A two-dimensional donor in a disc with a magnetic field and a flux line: local-energy bounds

In effective atomic units, H = ½(−i∇ + A)² − 1/r acts in the 2D continuum region r < 2, with ψ = 0 at r = 2. The vector potential A_φ = 0.25r + 0.25/r describes a uniform field B = 0.5 and a line of 0.25 flux quanta at the centre. States go as e^(imφ). The wave function is regular at r = 0. Bound E, the second level with m = −2, from both sides. Levels are counted within that sector.

Bounds, including intermediate ones, are rounded outwards (lower ones down, upper ones up). Gaps and shortfalls come from the printed numbers.

Here ½(m/r + A_φ)² = (49/32)/r² − 0.4375 + 0.03125r², so the kinetic energy has angular momentum 7/4. The terms −0.4375 + 0.03125r² are at least −0.4375. Removing the wall at r = 2 lowers every level, to the Coulomb level n = 7/4 + 3/2 = 13/4, so E ≥ −1²/(2·3.25²) − 0.4375 ≥ −0.4849. A share 0.11 of the kinetic energy holds −1/r above its level n = 9/4, −(8/81)/0.11. The other 0.89 sees the empty cavity, whose second level exceeds 8.147, so E ≥ 0.89·8.147 − (8/81)/0.11 − 0.4375 ≥ 5.915. The tangent 1/r ≤ (13/32)/r² + 8/13 turns the empty cavity's Bessel order 7/4 into 3/2. That function's second positive zero exceeds 7.725, so E ≥ 7.725²/8 − 8/13 − 0.4375 ≥ 6.406.

Put r = 2x and write the radial function as r^(7/4) f(x). On 0 < x < 1,
  Hf = [−2x f″ − 9f′ − (8 + 7x − 2x³)f]/(16x).
The boundary condition is f(1) = 0. Any such f with one simple node and a bounded local energy e = Hf/f is the second eigenfunction of H − e, with eigenvalue 0, so E lies between the extremes of e. The node is put at x = 3/5. For e to stay finite, f needs f′(0) = −(8/9)f(0) (the cusp), f″(1) = −(9/2)f′(1) and f″(3/5) = −(15/2)f′(3/5).

The simplest choice is f = 3969 − 3528x − 26874x² + 56000x³ − 38087x⁴ + 8520x⁵ = (1 − x)(3 − 5x)(1323 + 2352x − 4891x² + 1704x³). Then e = (197223 − 122176x + 23251x² − 7224x³ − 9782x⁴ + 3408x⁵)/(21168 + 37632x − 78256x² + 27264x³), which is least near x = 0.48 and greatest at x = 1, so 5.89 ≤ E ≤ 10.85.

Degree 6 allows:
  f = (1 − x)(3 − 5x)(189 + 336x − 331x² − 472x³ + 350x⁴) = 567 − 504x − 2736x² + 2912x³ + 3171x⁴ − 5160x⁵ + 1750x⁶,
  f′ = −504 − 5472x + 8736x² + 12684x³ − 25800x⁴ + 10500x⁵,
  f″ = −5472 + 17472x + 38052x² − 103200x³ + 52500x⁴,
  16x·Hf = 60255x − 88152x² − 193270x³ + 391840x⁴ − 185889x⁵ + 27944x⁶ − 5908x⁷ − 10320x⁸ + 3500x⁹,
  e = (20085 + 24176x − 33429x² + 1176x³ − 3112x⁴ − 944x⁵ + 700x⁶)/(3024 + 5376x − 5296x² − 7552x³ + 5600x⁴).
Expand both polynomials in x^j(1 − x)^(6 − j):
j | numerator | denominator | ratio
0 | 20085 | 3024 | 6.64
1 | 144686 | 23520 | 6.15
2 | 388726 | 66944 | 5.81
3 | 510920 | 85504 | 5.98
4 | 342877 | 50288 | 6.82
5 | 104034 | 12384 | 8.40
6 | 8652 | 1152 | 7.51
The denominators are positive, so f has no other zero and e is a weighted mean of the ratios. Rows 2 and 5, rounded outwards, prove 5.80 ≤ E ≤ 8.41. Subdivision sharpens that to 6.08 ≤ E ≤ 7.76, with e least near x = 0.31.

The next level in the sector is Δ ≈ 7.56 higher. Polynomials that share a numerical solution's node, near x = 0.5812, are fitted to flatten e about its energy. Checked exactly, they give:
degree | lower | upper | gap/Δ | seconds
7 | 6.48 | 6.76 | 0.037 | 0.01
9 | 6.610 | 6.621 | 0.0015 | 0.02
11 | 6.61551 | 6.61576 | 3.3e-5 | 0.03
13 | 6.6156339 | 6.6156382 | 5.7e-7 | 0.04

At E ≈ 6.616 the eigenfunction's series begins 1 − 0.889x − 4.81x² + 3.56x³ + 8.60x⁴ − 5.55x⁵, and f/567 begins 1 − 0.889x − 4.83x² + 5.14x³ + 5.59x⁴ − 9.10x⁵. The printed f of degree 6 has ⟨r⟩ ≈ 1.077, against 1.091 for the eigenfunction (both uncertified). Its bounds are 0.22 Δ apart, while its mean energy is only 0.0016 Δ below E (from unrounded values). With the node held at 3/5, the fit of degree 13 gives only 6.0 ≤ E ≤ 7.5, a gap of 0.20 Δ. The comparison bounds fall short of the best upper bound by 0.94 Δ (free atom), 0.093 Δ (shared kinetic energy) and 0.028 Δ (inverse-square tangent).

Local-energy bounds on the lowest level at five values of m:
m | lower | upper
1 | 1.5207 | 1.5208
0 | −0.6607 | −0.6606
−1 | 0.1865 | 0.1866
−2 | 1.6022 | 1.6023
−3 | 3.1723 | 3.1724
So E lies above the lowest levels of m = 1, 0, −1, −2 and −3.